The best shape of cluster for the Hubbard model with correlated hopping on the square lattice at n = 1

Spin-½ electrons move on an infinite two-dimensional lattice. The bond vectors, in the lattice basis, are (1,0), (0,1). Each site has four bonds.

  H = Σ_bonds [−t T_ij + κ(X_ij + X_ji)] + Σ_sites U d_i,

with T_ij = Σ_σ (c†_iσ c_jσ + h.c.), n_i = n_i↑ + n_i↓, d_i = n_i↑ n_i↓ and X_ij = Σ_σ (c†_iσ c_jσ + h.c.) n_i,−σ. Here t = 1, κ = 0.2 and U = 10. There is n = 1 electron per site, and e is the ground-state energy per site.

Which of these clusters of seven sites gives the highest lower bound on e? Sites are named by position, so 10 is the site at (1,0).
  (a) 01 02 03 10 11 13 21
  (b) 01 02 11 20 21 22 31
  (c) 02 10 11 12 13 22 32
  (d) 00 01 02 10 12 20 21
  (e) 00 01 02 11 20 21 22
  (f) 00 01 02 10 11 21 22
  (g) 00 01 02 10 11 12 20
  (h) 01 02 10 11 12 20 21
  (i) 00 01 02 10 11 12 21

Bounds are rounded outwards (lower ones down, upper ones up), and a tiny safety margin can shift even round values. Gaps come from the printed numbers.

Averaging a ground state over the lattice's symmetries keeps its energy and gives equivalent terms equal means. So if a cluster operator h has the same total coefficient, for each type of term, as one cell of H − μ Σ n_i, then e − μ = ⟨h⟩, which is at least the lowest level λ of h over all sectors of particle number and Sᶻ. Each bound has its own best μ, and a cluster's means refer to a mixture of the lowest states of h with the right density. A cell has two bonds, so with the sites numbered as listed, equal weights are:
cluster | bonds | shape | weight of a bond | of a site
(a) | 12 15 23 36 45 57 | tree | 1/3 | 1/7
(b) | 12 13 35 45 56 57 | tree | 1/3 | 1/7
(c) | 14 23 34 45 46 67 | tree | 1/3 | 1/7
(d) | 12 14 23 35 46 67 | path | 1/3 | 1/7
(e) | 12 23 24 46 56 67 | tree | 1/3 | 1/7
(f) | 12 14 23 25 45 56 67 | 4-ring, three dangling sites | 2/7 | 1/7
(g) | 12 14 23 25 36 45 47 56 | two 4-rings, one dangling site | 1/4 | 1/7
(h) | 12 14 25 34 36 45 47 67 | two 4-rings | 1/4 | 1/7
(i) | 12 14 23 25 36 45 56 57 | two 4-rings, one dangling site | 1/4 | 1/7

Upper bounds come from trial states. Uncorrelated sites, filled at random so as to minimize just the on-site terms, have energy 0. A Hartree–Fock state in a doubled cell (local spins up to 0.48, hardly any net spin) gives e ≤ −0.2482. Separate strips holding 7/8 of the bonds, in matrix-product states of bond dimension 120, give e ≤ −0.2539. A gap is the distance from a lower bound to −0.2539, relative to the energy 0.2539 gained over the uncorrelated sites.

Each bound is at its best μ. N lists the particle numbers in one optimal mixture, with uncertified probabilities.
cluster | equal weights | optimized weights | gap | N | seconds
(a) | −0.7483 | −0.5471 | 115% | 6 (0.03), 7 (0.94), 8 (0.03) | 8
(b) | −0.6918 | −0.4257 | 68% | 6 (0.02), 7 (0.96), 8 (0.02) | 4
(c) | −0.7425 | −0.4190 | 65% | 6 (0.053), 7 (0.894), 8 (0.053) | 2
(d) | −0.7681 | −0.6662 | 162% | 6 (0.01), 7 (0.98), 8 (0.01) | 1
(e) | −0.6961 | −0.5185 | 104% | 7 | 1
(f) | −0.6243 | −0.4690 | 85% | 6 (0.026), 7 (0.948), 8 (0.026) | 6
(g) | −0.5320 | −0.4403 | 73% | 6 (0.01), 7 (0.98), 8 (0.01) | 5
(h) | −0.5298 | −0.3973 | 56% | 6 (0.02), 7 (0.96), 8 (0.02) | 2
(i) | −0.5299 | −0.3926 | 55% | 7 | 3

Cluster (i) is best after optimization, while with equal weights (h) is best. Reweighting helps (c) most, by 0.3235.

The weights of (d), at μ = 5.93, round to
  h = −1.03(T_12 + T_14)/2 − 0.72(T_23 + T_46)/2 − 0.25(T_35 + T_67)/2 + 0.21(X_12 + X_14)/2 + 0.2(X_21 + X_41)/2 + 0.17(X_23 + X_46)/2 + 0.13(X_32 + X_64)/2 + 0.08(X_35 + X_67)/2 + 0.01(X_53 + X_76)/2 + 2.86 d_1 + 4.67(d_2 + d_4)/2 + 2.51(d_3 + d_6)/2 − 0.04(d_5 + d_7)/2 − 1.67 n_1 − 2.76(n_2 + n_4)/2 − 1.51(n_3 + n_6)/2 + 0.01(n_5 + n_7)/2.
With 0, 1, 2, … electrons the lowest levels are about 0.00, −2.30, −4.01, −5.18, −5.97, −6.567, −6.596, −6.596, −6.598, −6.572, −6.11, −5.51, −4.64, −3.40, −1.86. The proved minimum gives e ≥ −6.5981 + 5.93 = −0.6681. A separate certificate, not shown, has less rounded coefficients, and its own minimum over all particle numbers gives −0.6662.

The weights of (h), at μ = 6.07, round to
  h = −0.17(T_12 + T_25 + T_36 + T_67)/4 − 1.83(T_14 + T_34 + T_45 + T_47)/4 + 0.05(X_14 + X_34 + X_54 + X_74)/4 + 0.02(X_21 + X_25 + X_63 + X_67)/4 + 0.73(X_41 + X_43 + X_45 + X_47)/4 + 2.46(d_1 + d_3 + d_5 + d_7)/4 − 0.02(d_2 + d_6)/2 + 7.56 d_4 − 1.22(n_1 + n_3 + n_5 + n_7)/4 + 0.01(n_2 + n_6)/2 − 4.86 n_4.
The levels are about 0.00, −5.04, −5.66, −5.94, −6.23, −6.456, −6.469, −6.467, −6.464, −6.450, −6.20, −5.91, −5.62, −4.95, −2.14. The proved minimum gives e ≥ −6.4687 + 6.07 = −0.3987. A separate certificate with less rounded coefficients gives −0.3973.

For (i), at μ = 5.85, h is the sum over rows of the coefficient times the average of the operators.
operators | equal share | mean at equal shares (uncertified) | optimized coefficient, rounded
T_ij, total −2:
  T_12, T_23 | 1/4 | 0.61 | −0.18
  T_14, T_36 | 1/4 | 0.72 | −0.09
  T_25 | 1/8 | 0.41 | −0.55
  T_45, T_56 | 1/4 | 0.52 | −0.82
  T_57 | 1/8 | 0.71 | −0.36
d_i, total 10:
  d_1, d_3 | 2/7 | 0.04 | 0.15
  d_2 | 1/7 | 0.05 | 1.62
  d_4, d_6 | 2/7 | 0.04 | 1.1
  d_5 | 1/7 | 0.06 | 6.94
  d_7 | 1/7 | 0.03 | 0.19
X_ij, total 0.8:
  X_12, X_32 | 1/8 | 0.31 | 0.01
  X_14, X_36 | 1/8 | 0.36 | 0.01
  X_21, X_23 | 1/8 | 0.30 | 0.03
  X_25 | 1/16 | 0.20 | 0.05
  X_41, X_63 | 1/8 | 0.36 | 0
  X_45, X_65 | 1/8 | 0.26 | 0.01
  X_52 | 1/16 | 0.20 | 0.21
  X_54, X_56 | 1/8 | 0.26 | 0.33
  X_57 | 1/16 | 0.35 | 0.15
  X_75 | 1/16 | 0.36 | 0
n_i, total −5.85:
  n_1, n_3 | 2/7 | 1.00 | −0.02
  n_2 | 1/7 | 1.00 | −0.86
  n_4, n_6 | 2/7 | 1.00 | −0.48
  n_5 | 1/7 | 1.00 | −4.43
  n_7 | 1/7 | 1.00 | −0.06
The levels are about 0.00, −4.62, −5.60, −5.91, −6.13, −6.199, −6.228, −6.243, −6.17, −6.08, −5.93, −5.65, −5.26, −4.32, −1.70. The proved minimum gives e ≥ −6.2428 + 5.85 = −0.3928. A separate certificate with less rounded coefficients gives −0.3926. Equal weights let ⟨T_14⟩ exceed ⟨T_25⟩ by 0.31, and the optimum brings both to about 0.50.

The gap 0.1387 of (i) splits among the terms of H by the difference of their uncertified means:
term | coefficient per site | mean in the bound | in the best trial state | part of the gap
T_ij | −2 | 0.49873 | 0.30192 | 0.394
d_i | 10 | 0.04055 | 0.02292 | −0.176
X_ij | 0.8 | 0.24932 | 0.15090 | −0.079

Two shapes can share H, each adding its own λ. Pairing (i) with (a), (b), (c), (d), (e), (f), (g) or (h) gains nothing at this precision.

Result: −0.3926 ≤ e ≤ −0.2539, a gap of 55%. The lower bound comes from the separate certificate for cluster (i). The best mean-field energy found, −0.2482, is too high by 0.0057 to 0.1444.

With U and κ tripled, the optimized bounds become (a) −0.0403, (b) −0.0288, (c) −0.0287, (d) −0.0602, (e) −0.0394, (f) −0.0386, (g) −0.0376, (h) −0.0285 and (i) −0.0284, so the lead is unchanged.